Stability against breakup of t t K⁻ μ⁻

Four point charges move in continuous three-dimensional space, with H = Σ pᵢ²/2mᵢ + Σᵢ<ⱼ qᵢqⱼ/rᵢⱼ and ħ = 1. Particles 1 to 4 are t, t, K⁻, μ⁻, with charges +1, +1, −1, −1 and masses 26.58, 26.58, 4.672, 1 in muon masses, so that energies are in muonic hartree. Only Coulomb forces act, and nothing decays. E is the bottom of the spectrum, at zero total momentum, with identical particles symmetric in space. Labels such as 13 name groups of particles. Is there a bound state, and by how much?

All bounds are rounded outwards (lower ones down, upper ones up), with T and the required −V rounded up. Percentages come from the printed numbers and, except the first trial function's, are rounded down.

By the HVZ theorem the continuum starts at the lowest breakup into two fragments. A trial energy proves binding only against lower bounds on those. A fragment with no attraction counts as 0, and a pair with attraction −g/r and ν = 1/mᵢ + 1/mⱼ has −g²/(2ν). Triples are bounded below by a verified local energy (Barta) or by their pairs. Upper bounds come from Gaussians or from their own breakups. Rounded outwards:
13 (t K⁻), 23: g = 1, ν = 1/26.58 + 1/4.672, energy [−1.98679, −1.98678]
14 (t μ⁻), 24: g = 1, ν = 1/26.58 + 1, energy [−0.48188, −0.48187]
123 (t t K⁻): [−2.16482, −2.15737], at least 8.5% below its pair 13
124 (t t μ⁻): [−0.54797, −0.54636], at least 13% below its pair 14
134 (t K⁻ μ⁻), 234: [−1.98998, −1.98678], not shown to be below its pair 13

The breakups, up to symmetry, are:
fragments | their charges | energy
13 + 24 | 0, 0 | [−2.46867, −2.46865]
123 + 4 | +1, −1 | [−2.16482, −2.15737]
134 + 2 | −1, +1 | [−1.98998, −1.98678]
124 + 3 | +1, −1 | [−0.54797, −0.54636]
12 + 34 | +2, −2 | 0
The lowest is 13 + 24.

A first trial function is exp(−Σ aᵢⱼrᵢⱼ²), with a₁₃ = a₂₃ = 1.9, a₁₄ = a₂₄ = 0.12 and the rest zero. Its kinetic energy is (3/2)Σaν ≈ (3/2)(2 × 1.9 × 0.2517 + 2 × 0.12 × 1.038) ≈ 1.808. Each ⟨1/r⟩ is √(8/(πΩ)), where Ω is the pair's resistance in a network of conductances aᵢⱼ: Ω₁₂ = 0.9901, Ω₁₃ = Ω₂₃ = 0.5107, Ω₁₄ = Ω₂₄ = 4.414, Ω₃₄ = 4.430. The potential energy is 1.604 − 2 × 2.233 − 2 × 0.7595 + 0.7582 ≈ −3.623. The total, about −1.815, is 26% short of −2.46867.

Sums of such Gaussians, symmetrized and with every aᵢⱼ locally optimized as a random search adds terms, under a growing cap on their widths, give in ball arithmetic the upper bounds U. Margins are relative, and rounded down.
Gaussians | U | margin below −2.46867 | seconds
1 | −2.187 | −11.5% | 0.04
3 | −2.500 | 1.26% | 0.2
8 | −2.616 | 5.96% | 0.6
20 | −2.64482 | 7.13% | 2.2
60 | −2.65039 | 7.36% | 5.4
200 | −2.65078 | 7.37% | 20

U first passes −2.46867 with three Gaussians. The system is bound, by at least 0.182. A separate splitting of H into triples gives E ≥ −3.0146, so the binding energy is at most 0.546.

In the last trial state (⟨1/r⟩ is rounded so as to raise the energy, and ⟨r⟩ is uncertified):
pairs | qᵢqⱼ | ⟨1/r⟩ | ⟨r⟩ | ⟨r⟩ of the pair alone
12 | +1 | 1.5247 | 0.781 | –
13, 23 | −1 | 2.9115 | 0.561 | 0.377
14, 24 | −1 | 0.91358 | 1.60 | 1.56
34 | +1 | 0.82405 | 1.67 | –
Its potential energy is thus V ≤ −5.3014, and its kinetic energy is found to be T ≤ 5.4010/m₁ + 5.4010/m₂ + 8.2187/m₃ + 0.48527/m₄. For other masses the same state, best dilated, gives E ≤ −V²/(4T). That proves binding if it's below each breakup whose fragments don't have opposite charges, since a 1/r tail binds any that do. For example:
change | T | E ≤ | those breakups ≥ | verdict
m₁ × 0.8 | 2.7017 | −2.6006 | −2.4644 (14 + 23) | bound
m₁ × 1.25 | 2.6102 | −2.6918 | −2.5299 (13 + 24) | bound
m₃ × 0.8 | 3.0906 | −2.2734 | −2.1203 (13 + 24) | bound
m₃ × 1.25 | 2.2990 | −3.0562 | −2.8759 (13 + 24) | bound
m₄ × 0.8 | 2.7722 | −2.5345 | −2.3751 (13 + 24) | bound
m₄ × 1.25 | 2.5538 | −2.7512 | −2.5838 (13 + 24) | bound
m₁ and m₂ × 0.8 | 2.7525 | −2.5526 | −2.3928 (13 + 24) | bound
m₁ and m₂ × 1.25 | 2.5696 | −2.7343 | −2.5335 (13 + 24) | bound
At the original masses it's enough that −V ≥ 5.1164 > √(4 × 2.6509 × 2.46867). The repulsions add up to at most 2.349 and can only raise thresholds, so they could all be 7.8% stronger.

Suppose that only one level of the trial state's symmetry lay below ρ = −2.46867, which isn't proved. With the state's variance of 0.112 and ρ − U ≥ 0.182, Temple's inequality would give E ≥ −2.650780 − 0.112/0.182 ≥ −3.267, no better than −3.0146. A further calculation, which weights the residual by the inverse kinetic energy (Lehmann and Goerisch), would give −2.651190. Without the hypothesis, this shows only that some level lies between that value and ρ.